A moment bootstrap for the t–J–V model on a two-dimensional net with four-rings, hexagons and three sites per cell at n = 1/2

Spin-½ electrons move on an infinite two-dimensional lattice with sites A, B and C in each cell, and the operators c are projected so that no site is doubly occupied. Each cell's bonds, with the far end's cell offset in brackets, are of two types:
  α: A–B, A–C, A–B(1,0), A–C(1,0)
  β: A–A(1,1)
Coordination numbers are 6 for A, and 2 for B and C.

  H = Σ_bonds [−t T_ij + V n_i n_j + J(S_i·S_j − (1/4) n_i n_j)],

with T_ij = Σ_σ (c†_iσ c_jσ + h.c.), n_i = n_i↑ + n_i↓ and S_i the spin at i. Here t = 1, V = 2 and J = 0.3. There are n = 1/2 electrons per site, or 3/2 per cell, and e is the ground-state energy per site. Which families of operators raise the lower bound on e most?

Bounds on e are rounded outwards (lower ones down, upper ones up). Gaps and percentages come from the rounded bounds.

For any operators O_a, the matrix ⟨O_a† O_b⟩ is positive semidefinite. The expectation values (moments) of a ground state averaged over the symmetries of H obey this. So the least energy of all symmetric moments that do, and that have the given density, is a lower bound, which a sum of squares certifies. Sites are named by position, so B10 is site B of cell (1,0). The equations of motion
  [c↑(A11), H] = −[c↑(A00) + c↑(B11) + c↑(C11) + c↑(B21) + c↑(C21) + c↑(A22)] + 1.925 [n(A00) + n(B11) + n(C11) + n(B21) + n(C21) + n(A22)] c↑(A11) + 0.15([S(A00) + S(B11) + S(C11) + S(B21) + S(C21) + S(A22)]·σ c(A11))↑ + 0.5 n(A11) [c↑(A00) + c↑(B11) + c↑(C11) + c↑(B21) + c↑(C21) + c↑(A22)] − (S(A11)·σ [c(A00) + c(B11) + c(C11) + c(B21) + c(C21) + c(A22)])↑,
  [c↑(B10), H] = −[c↑(A00) + c↑(A10)] + 1.925 [n(A00) + n(A10)] c↑(B10) + 0.15([S(A00) + S(A10)]·σ c(B10))↑ + 0.5 n(B10) [c↑(A00) + c↑(A10)] − (S(B10)·σ [c(A00) + c(A10)])↑
suggest which O to try, with σ the Pauli matrices.

Positive density matrices on single bonds, kept throughout, give e ≥ −1.6667. At that optimum the amplitudes g = ⟨c†_i↑ c_j↑⟩ around site A have Σg² = 6 × 0.250² ≈ 0.375, above Pauli's limit ⟨n↑⟩(1 − ⟨n↑⟩) = 0.250 × 0.750 ≈ 0.188. Operators are taken from windows: those of radius 0 to 3, counted in bonds, around the site B00 hold 1, 3, 12 and 30 sites. Taking as O every c_i and c†_i in the largest window gives −0.9451. That optimum has Σg² = 4 × 0.156² + 2 × 0.085² ≈ 0.112. The site is empty, spin up or spin down with probabilities 0.500, 0.250 and 0.250, and Cauchy–Schwarz limits Σg² to 0.500 × 0.250 ≈ 0.125. With windows of radius 0, 1, 2 and 3 this bound is −1.6667, −1.6667, −0.9680 and −0.9451.

Upper bounds come from trial states. Uncorrelated sites, filled at random, have energy 77/96. A Fermi sea with one fixed spin direction on each site in a tripled cell (a net spin of 0.25 per site, densities that differ by up to 0.76 on equivalent sites) gives e ≤ −0.2997. Separate strips holding 9/10 of the bonds, in matrix-product states of bond dimension 120, give e ≤ −0.3574. A gap is the distance from a lower bound to −0.3574, relative to the energy 77/96 + 0.3574 ≈ 1.1595 gained over the uncorrelated sites.

Each round now tries every remaining family and keeps the best. One-site operators fill the window of radius 3, and the others that of radius 2, which has 12 bonds. Here a pair i, j is a bond; a triple i, j, k is any three connected sites; l is two bonds from i; ñ_i = n_i − 2/3. Adjoints and all spin components are included. The 5-site ρ is the density matrix of the sites A00 A01 A11 B11 C11. A ground state also has ⟨[H, O]⟩ = 0, which is tried for number-conserving O of low degree whose equation needs no new moments. Trials above a size limit were skipped. Each entry is the rise of the rounded lower bound, in percent of the distance 0.5877 from −0.9451 to the upper bound, and 0 stands for anything under 0.05.
family | new moments at first | round 1 | round 2 | round 3 | round 4
{n_i, S_i, c†_i c_j} | 193 | 50.3 | 15.1 | 0.1 | 0.4
c_i c_j | 30 | 34.7 | 0 | 0 | 0
ñ_i c_j | 111 | 56.9 | kept | kept | kept
S_i c_j | 145 | 42.7 | 22.6 | 6.5 | kept
S_i S_j | 38 | 0 | 0 | 0 | 0
ñ_i ñ_j c_k | 780 | 37.0 | 23.7 | kept | kept
c_i c_j c_k | 460 | 0 | 2.4 | 0 | not tried
c_i c_l | 157 | 0 | 0 | 0 | 0
ñ_i c_l | 341 | 0.1 | 22.4 | 1.8 | not tried
S_i c_l | 514 | 0.1 | 1.9 | not tried | not tried
5-site ρ | 308 | 46.2 | 11.4 | 1.8 | 0.9
⟨[H, O]⟩ = 0 | 0 | no equations | no equations | no equations | 0.1
Once ñ_i c_j is in, the gain from ñ_i c_l grows from 0.1% to 22.4%. Once ñ_i c_j is in, the gain from c_i c_j c_k grows from 0% to 2.4%. Most of what {n_i, S_i, c†_i c_j} offered in round 1 is also supplied by ñ_i c_j. Most of what 5-site ρ offered in round 1 is also supplied by ñ_i c_j.

In the ladder each row adds to those above it. The last columns are some uncertified means at one optimum. Sums and limits use their unrounded values.
added | moments | largest matrix | seconds for this solve alone | lower bound | gap | T_ij on α | S_i·S_j on α | n_i n_j on α | T_ij on β | n_i n_j on β | Σg² | its Cauchy–Schwarz limit
bonds only | 8 | 2 | <0.1 | −1.6667 | 113% | 1.000 | 0.000 | 0.000 | 1.000 | 0.000 | 0.375 | 0.125
c_i | 46 | 30 | <0.1 | −0.9451 | 51% | 0.624 | 0.000 | 0.000 | 0.339 | 0.000 | 0.112 | 0.125
ñ_i c_j | 157 | 54 | <0.1 | −0.6108 | 22% | 0.460 | −0.026 | 0.035 | 0.233 | 0.004 | 0.060 | 0.112
ñ_i ñ_j c_k | 916 | 150 | 2 | −0.4718 | 9.9% | 0.434 | −0.052 | 0.069 | 0.205 | 0.032 | 0.052 | 0.108
S_i c_j | 1312 | 174 | 4 | −0.4336 | 6.6% | 0.419 | −0.033 | 0.067 | 0.145 | 0.023 | 0.047 | 0.100
5-site ρ | 1501 | 174 | 5 | −0.4285 | 6.1% | 0.418 | −0.031 | 0.068 | 0.141 | 0.023 | 0.046 | 0.099

From the bound −0.4285 after round 4, leaving out ñ_i c_j costs 0.0703; c_i costs 0.0550; S_i c_j costs 0.0328; ñ_i ñ_j c_k costs 0.0185; 5-site ρ costs 0.0051.

The gap 0.0711 of the best bound splits among the terms of H by the difference of their uncertified means:
term | coefficient per site | mean in the bound | in the best trial state | part of the gap
T_ij on α bonds | −4/3 | 0.418 | 0.388 | 0.040
S_i·S_j on α bonds | 0.4 | −0.031 | −0.024 | 0.003
n_i n_j on α bonds | 77/30 | 0.068 | 0.065 | −0.008
T_ij on β bonds | −1/3 | 0.141 | 0.036 | 0.035
S_i·S_j on β bonds | 0.1 | −0.003 | −0.0002 | 0.0003
n_i n_j on β bonds | 77/120 | 0.023 | 0.025 | 0.001

Result: −0.4285 ≤ e ≤ −0.3574, a gap of 6.1%. The best mean-field energy found, −0.2997, is too high by 0.0577 to 0.1288.